Bounds on the pair-binding energy of a 2×6 ladder in the attractive Hubbard model

The 12 sites have one orbital each, and the 16 bonds are 1–2–3–4–5–6, 7–8–9–10–11–12, 1–7, 2–8, 3–9, 4–10, 5–11 and 6–12. The Hamiltonian is H = −t Σ hᵢⱼ + U Σ nᵢ↑nᵢ↓, where hᵢⱼ = Σσ (c†ᵢσ cⱼσ + h.c.) hops along a bond. Here t = 1 and U = −4, so energies are in units of t.

E(N) is the lowest energy of this finite lattice model with N electrons and any spin. We bound Δ = E(12) + E(10) − 2E(11).

Bounds are rounded outwards (lower ones down, upper ones up). Differences and percentages come from the printed numbers.

The one-electron levels are ±2.802, ±2.247, ±1.445, ±0.802, ±0.555 and ±0.247, so 11 free electrons leave an open shell, with one in the orbital at −0.247. Site by site, the frontier orbital is (0.30, 0.37, 0.16, −0.16, −0.37, −0.30, −0.30, −0.37, −0.16, 0.16, 0.37, 0.30) at −0.247.

energy | N = 10 | N = 11 | N = 12 | second difference
free electrons | −15.702 | −15.949 | −16.196 | 0.000
least interaction energy | −20 | −20 | −24 | −4
best determinant found (upper bounds) | −26.142 | −27.483 | −30.826 | −2.002
Lanczos vector (upper bounds) | −27.591 | −28.944 | −31.846 | −1.549

The Lanczos vectors have spins 0, 1/2 and 0. To prove Δ < 0, a lower bound on E(11) must exceed the mean of its neighbours' upper bounds, −29.7185. For each N we minimize ⟨H⟩ over moments for which ⟨A†B⟩ is a positive semidefinite matrix and ⟨A†(Σnᵢ − N)⟩ = 0, averaging over the four permutations of the sites that preserve H, and verify the dual solution in interval arithmetic. For N = 11 every multiplet has a member with total Sᶻ = ½, so that is fixed too. Rung 0 draws A and B from 1, cᵢσ, nᵢ, nᵢ↑nᵢ↓, cᵢ↑cᵢ↓ and the spins Sᵢ, and each later rung adds a family, all together with adjoints, spin-rotated images and i ↔ j.

rung | added | most moments | seconds | E(10) ≥ | E(11) ≥ | E(12) ≥ | Δ ≥ | Δ ≤
0 | – | 255 | 0.2 | −35.702 | −35.949 | −40.196 | −18.010 | 12.461
1 | nᵢ↓cᵢ↑ on the 12 sites | 363 | 0.3 | −28.983 | −30.741 | −33.295 | −4.390 | 2.045
2 | c†ⱼ↓cᵢ↑cᵢ↓ on the 16 bonds | 915 | 1.7 | −28.884 | −30.587 | −33.167 | −4.163 | 1.737
3 | nᵢcⱼ↑ on the 16 bonds | 1847 | 6.4 | −28.200 | −29.887 | −32.426 | −2.738 | 0.337
4 | c†ᵢσ cⱼσ′ and cᵢσ cⱼσ′ on the 16 bonds | 2683 | 17 | −28.186 | −29.882 | −32.422 | −2.720 | 0.327
5 | c†ₖ↓cᵢ↑cᵢ↓ on the 18 pairs i, k two bonds apart | 4080 | 52 | −28.066 | −29.765 | −32.314 | −2.492 | 0.093

No rung decides the sign of Δ, which the trial states put at −1.549. The last brackets on the three energies are 0.475, 0.821 and 0.468 wide, which makes that on Δ 2.585 wide, or 167% of the trial states' |Δ|.

Rung 4 gives these bounds when it is told less about the sector. With only the mean number fixed, it admits an equal mixture of 10 and 12 electrons, so no list of operators could prove Δ < 0.

rung 4 with | E(10) ≥ | E(11) ≥ | E(12) ≥ | Δ ≥ | Δ ≤
no condition on Sᶻ | −28.186 | −30.353 | −32.422 | −2.720 | 1.269
only ⟨Σnᵢ⟩ = N | −28.186 | −30.353 | −32.422 | −2.720 | 1.269

These are some of the last rung's uncertified moments, with the symmetry-averaged trial states' in brackets.

moment | N = 10 | N = 11 | N = 12
⟨n₁⟩ | 0.808 (0.819) | 0.900 (0.918) | 1.000 (1.000)
⟨n₂⟩ | 0.795 (0.788) | 0.901 (0.825) | 1.000 (1.000)
⟨n₃⟩ | 0.896 (0.893) | 0.949 (1.007) | 1.000 (1.000)
Σ⟨nᵢ↑nᵢ↓⟩ | 3.801 (3.793) | 4.104 (3.930) | 4.787 (4.771)

Around other electron numbers, rung 3 gives:

N | E(N) ≥ | E(N) ≤ | Δ ≥ | trial Δ | Δ ≤
7 | −20.615 | −19.893 | – | – | –
8 | −23.582 | −23.052 | 0.031 | 1.675 | 2.735
9 | −25.458 | −24.536 | −2.710 | −1.571 | 0.273
10 | −28.200 | −27.591 | −0.163 | 1.702 | 2.920
11 | −29.887 | −28.944 | −2.738 | −1.549 | 0.337
12 | −32.426 | −31.846 | −0.082 | 1.804 | 2.964
13 | −33.887 | −32.944 | −2.738 | −1.549 | 0.337
14 | −36.200 | −35.591 | −0.163 | 1.702 | 2.920
15 | −37.458 | −36.536 | – | – | –